How much frustration a ferromagnet on a 1/9-depleted simple cubic lattice survives, J = (−1, −1, J₃)

Spins 1/2 sit on an infinite simple cubic lattice with 1/9 of its sites removed. Its 3D cell has eight sites (A1, A2, B1 to B6), and B3(1,0,0) is B3 shifted by (1,0,0) cells. Each cell's 21 bonds form three symmetry classes:
class 1, J₁ = −1: A1–B1, A1–B2, A1–B3(1,0,0), A1–B4, A1–B5(1,0,0), A1–B6, A2–B1, A2–B2(0,1,0), A2–B3(1,1,0), A2–B4(0,1,1), A2–B5(1,1,1), A2–B6 (making sheets)
class 2, J₂ = −1: B1–B3, B1–B5(0,1,1), B2–B5, B2–B6(−1,−1,0), B3–B4(0,0,1), B4–B6(−1,0,0) (making hexagons)
class 3, J₃ > 0: B1–B6(−1,0,0), B2–B3, B4–B5 (making dimers)
H = Σ J Sᵢ·Sⱼ counts each bond once, with ħ = 1. Bound J₃*, the largest J₃ at which the fully polarized state is a ground state.

Bounds are rounded outwards (lower ones down, upper ones up), and a tiny safety margin can shift even round values. Gaps and percentages come from the printed bounds.

Let p₁, p₂, p₃ average the singlet projector Π = 1/4 − S·S by class. A cell's energy exceeds the polarized state's by 12p₁ + 6p₂ − 3J₃p₃. Three spins obey aΠ₁₂ + bΠ₂₃ ≥ Π₁₃/(1/a + 1/b) for a, b > 0, like conductances in series. The path B1–B5(0,1,1)–A2(−1,0,0)–B6(−1,0,0) spans a class-3 bond. Sharing each ferromagnetic coupling among that path's symmetry copies gives 2 to each of its two class-1 bonds and 2 to its one class-2 bond. So J₃* ≥ 1/(2 × 1/2 + 1/2) = 2/3.

To test magnons of long wavelength, tilt the spins by small angles proportional to u = 0, 1, 3, −2, 3, −1, −1, −2 on A1, A2, B1, B2, B3, B4, B5, B6, growing by 0, 0 and 3 per cell along the axes. A bond's Π is then proportional to (Δu)², and by class Σ(Δu)² is 4 × 1² + 4 × 2² + 4 × 3² = 56, 4 × 1² = 4 and 2 × 5² = 50. So J₃* ≤ (56 + 4)/50 = 6/5 = 1.2.

Each of these optimized states lies below the polarized one for J₃ over its entry, by interval arithmetic.
state | J₃* ≤
24 unentangled spins, repeated by (1,0,0) (0,2,1) (0,1,2), with p₃ = 0.12 | 1.285
one 16-site cluster, repeated by (1,0,1) (1,0,−1) (0,1,0), with p₃ = 0.89 | 1.133
one 16-site cluster joined by four 4-site gates, repeated by (1,0,1) (1,0,−1) (0,1,0), with p₃ = 0.89 | 1.089
A search for compact bound states of two, three or four magnons found none that beats one magnon.

Spread the coefficients of 12p₁ + 6p₂ − 3J₃p₃ over a cluster to make an operator W, perhaps with added terms whose weights cancel over equivalent places. If W ≥ 0, then summing its symmetry copies shows that no state lies below the polarized one, so J₃* ≥ J₃. Here are six of 50 clusters tried with tuned weights, each the best trade-off of bound and simplicity in its size range, except V, picked as a weaker contrast:
I, a class-1 bond with three of its nine neighbours: A1, B1, B2, B3, B6
II, a hexagon with two of its 14 neighbours: B1, B3, B2, B5, B4, B6(−1,0,0), A1, A1(−1,0,0)
III, a hexagon with five of its 14 neighbours: B1, B3, B2, B5, B4, B6(−1,0,0), A1(−1,0,0), A1, A2(−1,0,0), A2(−1,−1,0), A2(−1,−1,−1)
IV, a square with nine of its 13 neighbours: A1, B1, B3, B2, A1(−1,0,0), B5, B4, B6(−1,0,0), A2(0,−1,0), B3(1,0,0), B4(0,0,1), A2(−1,−1,0), A2
V, A1 with its six neighbours and six further sites: A1, B1, B2, B4, B6, B3(1,0,0), B5(1,0,0), B3, B5, B1(1,0,0), B2(1,0,0), B4(1,0,0), B6(−1,0,0)
VI, a class-3 bond with its eight neighbours and four further sites: B1, B6(−1,0,0), A1, A2, A1(−1,0,0), A2(−1,0,0), B3, B4, B2(0,1,0), B5(0,1,1), B2, B5, B3(0,1,0), B4(0,1,1)
The table has the best J₃ at which a search by Newton's method certified each, to 0.001, with the number of free weights in brackets.
cluster | sites | equal weights | tuned weights | added pair terms | added four-site terms | gap relative to 1.089 | seconds
I | 5 | 0.499 | 0.666 (2) | none free | none free | 39% | 0.1
II | 8 | 0.896 | none free | none free | none free | 18% | 0.1
III | 11 | 0.810 | 0.913 (2) | 0.916 (5) | 0.919 (32) | 16% | 6
IV | 13 | 0.623 | 0.918 (16) | 0.937 (51) | not run | 14% | 43
V | 13 | 0.799 | none free | 0.912 (1) | not run | 16% | 2
VI | 14 | 0.914 | 0.937 (4) | 0.948 (9) | not run | 13% | 7

At J₃ = 0.93, number the sites of VI from 1 to 14 and share out these weights evenly:
Π, class 1, total 12: 5.4 over 1–3, 1–4, 2–5, 2–6; 3.6 over 3–8, 4–9, 5–7, 6–10; 3 over 3–11, 4–14, 5–12, 6–13
Π, class 2, total 6: 4.7 over 1–7, 1–10, 2–8, 2–9; 1.3 over 11–12, 13–14
Π, class 3, total −2.79: −1.49 over 1–2; −1.3 over 7–11, 8–12, 9–13, 10–14
Interval Cholesky factorization proves W ≥ 0.014 outside the polarized multiplet, where it vanishes, so J₃* ≥ 0.93. The table's 0.937 comes from a separate certificate at that J₃, with the weights tuned to seven decimals.

The best lower bound is the table's entry for VI with added pair terms, whose certificate isn't printed. So 0.948 ≤ J₃* ≤ 1.089. Cluster VI closes 67% of the distance from 2/3 to 1.089. The softest single magnon found would put the threshold at 1.200, which the state of one 16-site cluster joined by four 4-site gates proves too high by at least 0.111.